Ground-state bootstrap of two coupled Kerr oscillators with two-photon driving

Bosonic modes a and b have, with no cut-off on the number of quanta,
  H = a†²a² − 3a†a − 0.25(a†² + a²) + 0.5b†²b² − b†b − (b†² + b²) + 0.5(a†b + b†a).
Bound its lowest eigenvalue E₀ on both sides.

Bounds, including derived ones, are rounded outwards (lower ones down, upper ones up). Widths and growth factors come from the printed numbers, and keep two significant digits.

Means are taken in a ground state, averaged over (a, b) → (−a, −b) and complex conjugation, so they are real. The equations of motion are
  [a, H] = 2a†a² − 0.5a† − 3a + 0.5b
  [b, H] = b†b² + 0.5a − 2b† − b
Stationarity, ⟨[O, H]⟩ = 0, gives
  O = a²: 4⟨a†a³⟩ − 4⟨a²⟩ − ⟨a†a⟩ + ⟨ab⟩ − 0.5 = 0
  O = a†b: −2⟨a†b†a²⟩ + ⟨b†²ab⟩ + 0.5⟨a†a⟩ − 1.5⟨ab⟩ + 2⟨b†a⟩ − 0.5⟨b†b⟩ = 0
  O = ab: 2⟨a†a²b⟩ + ⟨b†ab²⟩ + 0.5⟨a²⟩ − 4⟨ab⟩ − 2.5⟨b†a⟩ + 0.5⟨b²⟩ = 0
  O = b²: 2⟨b†b³⟩ + ⟨ab⟩ − ⟨b²⟩ − 4⟨b†b⟩ − 2 = 0
No operator lowers the ground energy, so ⟨O†[H, O]⟩ ≥ 0:
  O = a: −2⟨a†²a²⟩ + 0.5⟨a²⟩ + 3⟨a†a⟩ − 0.5⟨b†a⟩ ≥ 0
  O = a†: 2⟨a†²a²⟩ − 0.5⟨a²⟩ + ⟨a†a⟩ + 0.5⟨b†a⟩ − 3 ≥ 0
  O = b: −⟨b†²b²⟩ − 0.5⟨b†a⟩ + 2⟨b²⟩ + ⟨b†b⟩ ≥ 0
  O = b†: ⟨b†²b²⟩ + 0.5⟨b†a⟩ − 2⟨b²⟩ + ⟨b†b⟩ − 1 ≥ 0
  O = a†a: ⟨a²⟩ − 0.5⟨b†a⟩ ≥ 0
  O = a†b: 2⟨a†²b†a²b⟩ − ⟨a†b†²ab²⟩ − 0.5⟨a†b†a²⟩ − 0.5⟨b†a²b⟩ + 2⟨a†ab²⟩ + 2⟨a†b†ab⟩ + 0.5⟨b†²ab⟩ − ⟨b†²b²⟩ − 0.5⟨b†a⟩ + 2⟨b²⟩ − 2⟨b†b⟩ ≥ 0

For a short certificate, H equals −11.4 + Σ v†Gv, where the positive pivots of G's Gaussian elimination show that it is a sum of squares:
  v = (b², a², b†b, b†a, a†b, a†a, b†², 1), G = [0.21057, 0.05534, 0.06458, −0.00155, −0.00496, 0.0327, 0, −1.111; 0.05534, 0.0392, 0, 0, 0, 0, 0, −0.25; 0.06458, 0, 0.2665, 0.05263, −0.05263, −0.08417, −0.06458, −0.7407475; −0.00155, 0, 0.05263, 0.08947, −0.05534, −0.2505, 0.00496, 0.5081; −0.00496, 0, −0.05263, −0.05534, 0.07887, 0.2505, 0.00155, −0.34629; 0.0327, 0, −0.08417, −0.2505, 0.2505, 0.9608, −0.0327, −2.04158; 0, 0, −0.06458, 0.00496, 0.00155, −0.0327, 0.02293, 0.25238; −1.111, −0.25, −0.7407475, 0.5081, −0.34629, −2.04158, 0.25238, 11.349365], pivots ≈ 0.21, 0.025, 0.24, 0.077, 0.043, 0.0040, 1.7×10⁻⁴, 0.053
    v†Gv = a†²a² + 0.5b†²b² − 0.25(a†² + a²) − 3.03289a†a + 0.00992(a†b† + ab) + 0.46494(a†b + b†a) − 0.98778(b†² + b²) − 1.044405b†b + 11.395225
  v = (b, a, b†), G = [0.03963, 0.03506, −0.01222; 0.03506, 0.03289, −0.00992; −0.01222, −0.00992, 0.004775], pivots ≈ 0.040, 0.0019, 5.8×10⁻⁴
    v†Gv = 0.03289a†a − 0.00992(a†b† + ab) + 0.03506(a†b + b†a) − 0.01222(b†² + b²) + 0.044405b†b + 0.004775
So E₀ ≥ −11.4.

By themselves, squares O†O with O above degree 2 add nothing, since their leading terms can't cancel. They count in the rows that impose both ⟨O†O⟩ ≥ 0 and ⟨O†[H, O]⟩ ≥ 0. The table has the least and greatest ⟨H⟩ that the constraints allow, for all O up to a degree, from exactly checked semidefinite duals. The width between them is relative to 0.995, the best upper bound's gain over the best coherent state, whose energy is about −10.033.

constraints | free moments | lower | upper | width | seconds
squares only | 25 | −11.127 | none | — | 0.04
both, degree 2 | 35 | −11.125 | −3.147 | 8.0 | 0.1
both, degree 3 | 76 | −11.046 | −10.065 | 0.99 | 0.7
both, degree 4 | 138 | −11.02777 | −11.0187 | 0.0091 | 6
both, degree 5 | 225 | −11.027658431 | −11.02746 | 2.0×10⁻⁴ | 59

A trial state with 30 oscillator states a mode gives E₀ ≤ −11.027658429. With constraints left out at degree 4, each bound's distance from the opposite end of the best interval, [−11.027658431, −11.027658429], grows by the factor in brackets:

restriction | lower | upper
O above degree 2 only annihilates | −11.092 (×580) | −6.862 (×460)
O above degree 2 has at most one creation operator | −11.0309 (×29) | −10.306 (×81)
no O above degree 2 mixes modes | −11.0354 (×69) | −9.762 (×140)
⟨O†[H, O]⟩ ≥ 0 only to degree 3, stationarity kept | −11.02778 (×1.1) | −11.014 (×1.5)
⟨O†O⟩ only to degree 3 | −11.0321 (×40) | −10.844 (×21)

With ⟨H⟩ at most the trial state's energy, the constraints bound other means, beside uncertified values.

mean of | certified at degree 4 | an optimum with squares only
a†a | [2.38283, 2.38329] | 2.39
b†b | [3.50710, 3.50807] | 3.52
a†²a² | [4.1130, 4.1148] | 4.09
a†² + a² | [3.21863, 3.21948] | 3.23
a†b + b†a | [−5.4212, −5.4198] | −5.44
a†b† + ab | [−5.2793, −5.2778] | −5.26
a†b†ab | [8.2426, 8.2462] | 8.25

The best coherent state, rounded to a = −1.4 and b = 1.8, gives E₀ ≤ −10.009. The ratio ⟨a†²a²⟩/⟨a†a⟩² is in [0.7241, 0.7248], so the number distribution is narrower than Poisson's. The covariance of a†a and b†b is negative, in [−0.1182, −0.1106].